Completing the square for a cosh-type well on the line

(a) A particle on the line has H = −d²/dx² + V with V = 4 cosh²x + 10 sech⁴x (ħ²/2m = 1). E₀ is its lowest energy. Bound E₀ from below by factorizing H, and from above by a trial state.
(b) As in (a), with V = 9 cosh²x + 10 sech⁴x.

Bounds are rounded outwards (lower ones down, upper ones up). Gaps, and the percentages by which bounds miss, come from the rounded numbers as printed.

(a) The ground state has no node, so work among even states. Put y = sech²x ∈ (0, 1], so that y′ = −2y tanh x, tanh²x = 1 − y and V = 4/y + 10y².

For real W(x), integrating ‖ψ′ + Wψ‖² by parts gives H = A†A + U, with A = d/dx + W and U = V + W′ − W². As A†A ≥ 0, E₀ ≥ inf U, and a number lies under U if the difference can be written with no negative term.

With W = ay² tanh x, U = 4/y + (10 − 4a)y² + 5ay³ − a²y⁴ + a²y⁵, and inf U is largest near a = −2.34. For W = −2y² tanh x,
  W′ = 8y² − 10y³ and W² = 4y⁴ − 4y⁵
  U = 4/y + 18y² − 10y³ − 4y⁴ + 4y⁵
  y(U − 21/2) = 4 − 21y/2 + 18y³ − 10y⁴ − 4y⁵ + 4y⁶ = (y − 1/2)²[4(y² − 3/4)² + y(7 − 5y) + 5/2] + 5(y − 3/4)² ≥ 0
so E₀ ≥ 21/2 = 10.5.

With W = (a + by) tanh x, U = 4/y − a² + (a² − 2ab + a − 2b)y + (2ab − b² + 3b + 10)y² + b²y³, and inf U is largest near a = 3.78 and b = −4.97. For W = (19/5 − 5y) tanh x,
  W′ = 69y/5 − 15y² and W² = 361/25 − 1311y/25 + 63y² − 25y³
  U = 4/y − 361/25 + 1656y/25 − 68y² + 25y³
  y(U − 319/25) = 4 − 136y/5 + 1656y²/25 − 68y³ + 25y⁴ = 25(y² − 34y/25 + 2/5)² ≥ 0
so E₀ ≥ 319/25 = 12.76.

Upper bound. The mean energy of any trial state is at least E₀. The state ψ = (sech x)^a has ⟨yⁿ⁺¹⟩/⟨yⁿ⟩ = 2(a + n)/(2a + 2n + 1), and kinetic energy a²/(2a + 1). So ⟨H⟩ = a²/(2a + 1) + 2(2a − 1)/(a − 1) + 40a(a + 1)/((2a + 1)(2a + 3)), which has a minimum near a = 2.21, and a = 2 gives E₀ ≤ 4/5 + 6 + 48/7 = 478/35 < 13.66.

A more flexible state does better. Take ψ = (1 − 3y/4)φ with φ = sech³x, so that ψ′/φ = (15y/4 − 3) tanh x. Averaging over the normalized φ², ⟨yⁿ⁺¹⟩/⟨yⁿ⟩ = 2(n + 3)/(2n + 7), so ⟨1/y⟩ = 5/4, ⟨y⟩ = 6/7, ⟨y²⟩ = 16/21, ⟨y³⟩ = 160/231 and ⟨y⁴⟩ = 640/1001. Then
  norm = ⟨1 − 3y/2 + 9y²/16⟩ = 1 − 9/7 + 3/7 = 1/7
  kinetic = ⟨9 − 63y/2 + 585y²/16 − 225y³/16⟩ = 9 − 27 + 195/7 − 750/77 = 9/77
  potential = ⟨4/y − 6 + 9y/4 + 10y² − 15y³ + 45y⁴/8⟩ = 5 − 6 + 27/14 + 160/21 − 800/77 + 3600/1001 = 10537/6006
and E₀ ≤ (9/77 + 10537/6006)/(1/7) = 11239/858 < 13.10.

So 12.76 ≤ E₀ ≤ 13.10, a gap of 13% of the zero-point energy (2.70). Numerically (uncertified) E₀ ≈ 12.957. On the same scale the lower bounds 10.50 and 12.76 miss it by 91% and 7.3%, and the upper bounds 13.66 and 13.10 by 26% and 5.3%. In the numerical state, and for the last W, ⟨A†A⟩ makes up 23% of E₀ − 319/25 and ⟨U − 319/25⟩ the other 77%.

(b) Put y = sech²x ∈ (0, 1], so that y′ = −2y tanh x, tanh²x = 1 − y and V = 9/y + 10y².

With W = a tanh x, U = 9/y − a² + (a² + a)y + 10y², and inf U is largest near a = 1.29. For W = tanh x,
  W′ = y and W² = 1 − y
  U = 9/y − 1 + 2y + 10y²
  y(U − 181/10) = 9 − 191y/10 + 2y² + 10y³ = 10y(y − 7/10)² + 16(y − 3/4)² ≥ 0
so E₀ ≥ 181/10 = 18.1.

With W = (a + by) tanh x, U = 9/y − a² + (a² − 2ab + a − 2b)y + (2ab − b² + 3b + 10)y² + b²y³, and inf U is largest near a = 5.06 and b = −4.33. For W = (128/25 − 22y/5) tanh x,
  W′ = 348y/25 − 66y²/5 and W² = 16384/625 − 44544y/625 + 8052y²/125 − 484y³/25
  U = 9/y − 16384/625 + 53244y/625 − 8452y²/125 + 484y³/25
  y(U − 493/25) = 9 − 28709y/625 + 53244y²/625 − 8452y³/125 + 484y⁴/25 = (1 − y)[(y − 3/5)²(49923/2000 − 484y/25) + (1/16)(y − 11/125)² + 209/15625] ≥ 0
so E₀ ≥ 493/25 = 19.72.

Upper bound. The state ψ = (sech x)^a has ⟨yⁿ⁺¹⟩/⟨yⁿ⟩ = 2(a + n)/(2a + 2n + 1), and kinetic energy a²/(2a + 1). So ⟨H⟩ = a²/(2a + 1) + 9(2a − 1)/(2(a − 1)) + 40a(a + 1)/((2a + 1)(2a + 3)), which has a minimum near a = 3.08, and a = 3 gives E₀ ≤ 9/7 + 45/4 + 160/21 = 1693/84 < 20.155.

A more flexible state does better. Take ψ = (1 − 2y/3)φ with φ = (sech x)^(9/2), so that ψ′/φ = (13y/3 − 9/2) tanh x. Averaging over the normalized φ², ⟨yⁿ⁺¹⟩/⟨yⁿ⟩ = (2n + 9)/(2(n + 5)), so ⟨1/y⟩ = 8/7, ⟨y⟩ = 9/10, ⟨y²⟩ = 33/40, ⟨y³⟩ = 429/560 and ⟨y⁴⟩ = 1287/1792. Then
  norm = ⟨1 − 4y/3 + 4y²/9⟩ = 1 − 6/5 + 11/30 = 1/6
  kinetic = ⟨81/4 − 237y/4 + 520y²/9 − 169y³/9⟩ = 81/4 − 2133/40 + 143/3 − 24167/1680 = 347/1680
  potential = ⟨9/y − 12 + 4y + 10y² − 40y³/3 + 40y⁴/9⟩ = 72/7 − 12 + 18/5 + 33/4 − 143/14 + 715/224 = 3487/1120
and E₀ ≤ (347/1680 + 3487/1120)/(1/6) = 2231/112 < 19.920.

So 19.720 ≤ E₀ ≤ 19.920, a gap of 8.8% of the zero-point energy (2.26). Numerically (uncertified) E₀ ≈ 19.8775. On the same scale the lower bounds 18.100 and 19.720 miss it by 79% and 7.0%, and the upper bounds 20.155 and 19.920 by 12% and 1.9%. In the numerical state, and for the last W, ⟨A†A⟩ makes up 16% of E₀ − 493/25 and ⟨U − 493/25⟩ the other 84%.